Counting the levels of OB¹²⁺ under −2 at R = 8

An electron in ℝ³ has H = −½Δ − 8/r_A − 5/r_B in atomic units, with A and B fixed 8 apart. How many states, not counting spin, lie below E = −2?

Intervals for energies are rounded outwards (lower ends down, upper ends up). The percentage comes from the printed numbers.

The united atom, of charge 13, has n < 13/2 there, or 1 + 4 + 9 + 16 + 25 + 36 = 91 states. The classical phase space holds 53.0. None of this is a proof.

With ξ = (r_A+r_B)/8, η = (r_B−r_A)/8 and axial angular momentum ±m, 2r_Ar_B(H + 2) splits into
X = −∂(ξ²−1)∂ + m²/(ξ²−1) + 64(ξ²−1) − 104ξ and Y = −∂(1−η²)∂ + m²/(1−η²) + 64(1−η²) − 24η.
Its positive prefactor keeps the number of negative directions, so each pair of eigenvalues with αᵢ + βⱼ < 0 is one level under −2, whose united-atom name has l = j+m and n = i+l+1. On Laguerre and Legendre series X and Y are diagonal plus squares. Dropping all squares gives αᵢ ≥ 16(2i+m+1) − m²/4 − 139.75 and βⱼ ≥ l(l+1) − 24. Keeping the squares among the first N and L coefficients raises these floors, and setting the other coefficients to zero gives ceilings. That brackets the number of levels at each m:
N | L | m=0 | m=1 | m=2 | m=3 | m≥4 | states | time
0 | 0 | 0–43 | 0–32 | 0–24 | 0–15 | 0–16 | 0–217 | 1 ms
2 | 3 | 6–39 | 5–28 | 4–19 | 1–10 | 0–6 | 26–165 | 8 ms
3 | 5 | 13–34 | 9–21 | 4–12 | 1–5 | 0–1 | 41–112 | 10 ms
4 | 7 | 16–26 | 9–15 | 5–8 | 1–2 | 0 | 46–76 | 10 ms
5 | 9 | 17–21 | 10–11 | 5 | 1 | 0 | 49–55 | 10 ms
6 | 12 | 18 | 10 | 5 | 1 | 0 | 50 | 20 ms

Here are the eigenvalues, each certified to a unit in its last place, and the last β with which each α has a negative sum. All of them grow with m, so the first empty m ends the list.
m = 0: α = −94.8, −72.1, −44.0, −11.8, 23.9, …; β = −7.5, 23.5, 37.2, 49.6, 60.0, 68.4, 78.3, 91.2, 106.5, …. −94.8 pairs up to 91.2 (1sσ to 8kσ); −72.1 pairs up to 68.4 (2sσ to 7hσ); −44.0 pairs up to 37.2 (3sσ to 5dσ); −11.8 pairs up to −7.5 (4sσ).
m = 1: α = −85.0, −59.2, −28.9, 5.1, …; β = 9.0, 37.8, 50.2, 60.6, 69.0, 78.8, 91.6, …. −85.0 pairs up to 78.8 (2pπ to 7iπ); −59.2 pairs up to 50.2 (3pπ to 5fπ); −28.9 pairs up to 9.0 (4pπ).
m = 2: α = −74.6, −46.2, −13.9, …; β = 25.6, 51.9, 62.6, 71.0, 80.4, …. −74.6 pairs up to 71.0 (3dδ to 6hδ); −46.2 pairs up to 25.6 (4dδ).
m = 3: α = −63.8, −33.2, …; β = 42.2, 65.8, …. −63.8 pairs up to 42.2 (4fφ).
m = 4: α = −52.8, …; β = 58.9, …. No sum is negative.
That makes exactly 18 + 2×(10 + 5 + 1) = 50 states.

The last level in is 6hδ, in [−2.085, −2.084], and the first out is 6gπ, in [−1.971, −1.970]. Phase space was 6.0% too high.

At R = 4, X's last terms become 16(ξ²−1) − 52ξ, and Y's 16(1−η²) − 12η.
m = 0: α = −53.8, −44.9, −31.7, −14.8, 5.1, …; β = −3.5, 11.4, 16.7, 21.7, 29.1, 38.7, 50.5, 64.4, …. −53.8 pairs up to 50.5 (1sσ to 7iσ); −44.9 pairs up to 38.7 (2sσ to 7hσ); −31.7 pairs up to 29.1 (3sσ to 7gσ); −14.8 pairs up to 11.4 (4sσ, 5pσ).
m = 1: α = −51.9, −39.7, −24.2, −5.7, 15.6, …; β = 5.0, 17.4, 22.2, 29.4, 38.9, 50.7, 64.5, …. −51.9 pairs up to 50.7 (2pπ to 7iπ); −39.7 pairs up to 38.9 (3pπ to 7hπ); −24.2 pairs up to 22.2 (4pπ to 6fπ); −5.7 pairs up to 5.0 (5pπ).
m = 2: α = −49.1, −34.4, −17.0, 3.2, …; β = 13.7, 23.7, 30.2, 39.6, 51.2, …. −49.1 pairs up to 39.6 (3dδ to 6hδ); −34.4 pairs up to 30.2 (4dδ to 6gδ); −17.0 pairs up to 13.7 (5dδ).
m = 3: α = −45.7, −29.0, −9.8, …; β = 22.7, 31.8, 40.6, 51.9, …. −45.7 pairs up to 40.6 (4fφ to 6hφ); −29.0 pairs up to 22.7 (5fφ).
m = 4: α = −41.96, −23.38, …; β = 32.43, 42.05, …. −41.96 pairs up to 32.43 (5gγ).
m = 5: α = −37.9, …; β = 43.4, …. No sum is negative.
That makes exactly 20 + 2×(15 + 8 + 4 + 1) = 76 states. From R = 8, the list gains 15 levels but loses 8kσ.

At R = 16, X's last terms become 256(ξ²−1) − 208ξ, and Y's 256(1−η²) − 48η.
m = 0: α = −182.1, −127.3, −67.9, −4.2, 63.2, …; β = −15.5, 47.5, 77.4, 106.1, 133.7, 159.9, 184.6, …. −182.1 pairs up to 159.9 (1sσ to 6hσ); −127.3 pairs up to 106.1 (2sσ to 5fσ); −67.9 pairs up to 47.5 (3sσ, 4pσ); −4.2 pairs up to −15.5 (4sσ).
m = 1: α = −155.9, −98.7, −37.1, 28.5, …; β = 17.0, 77.9, 106.7, 134.2, 160.4, …. −155.9 pairs up to 134.2 (2pπ to 5gπ); −98.7 pairs up to 77.9 (3pπ, 4dπ); −37.1 pairs up to 17.0 (4pπ).
m = 2: α = −129.5, −69.9, −6.3, …; β = 49.5, 108.3, 135.9, …. −129.5 pairs up to 108.3 (3dδ, 4fδ); −69.9 pairs up to 49.5 (4dδ).
m = 3: α = −102.9, −41.1, …; β = 82.1, 138.6, …. −102.9 pairs up to 82.1 (4fφ).
m = 4: α = −76.2, …; β = 114.7, …. No sum is negative.
That makes exactly 13 + 2×(7 + 3 + 1) = 35 states. From R = 8, the list loses 5gδ, 5fπ, 5dσ, 6hδ, 6hπ, 6gσ, 7iπ, 7iσ, 7hσ and 8kσ.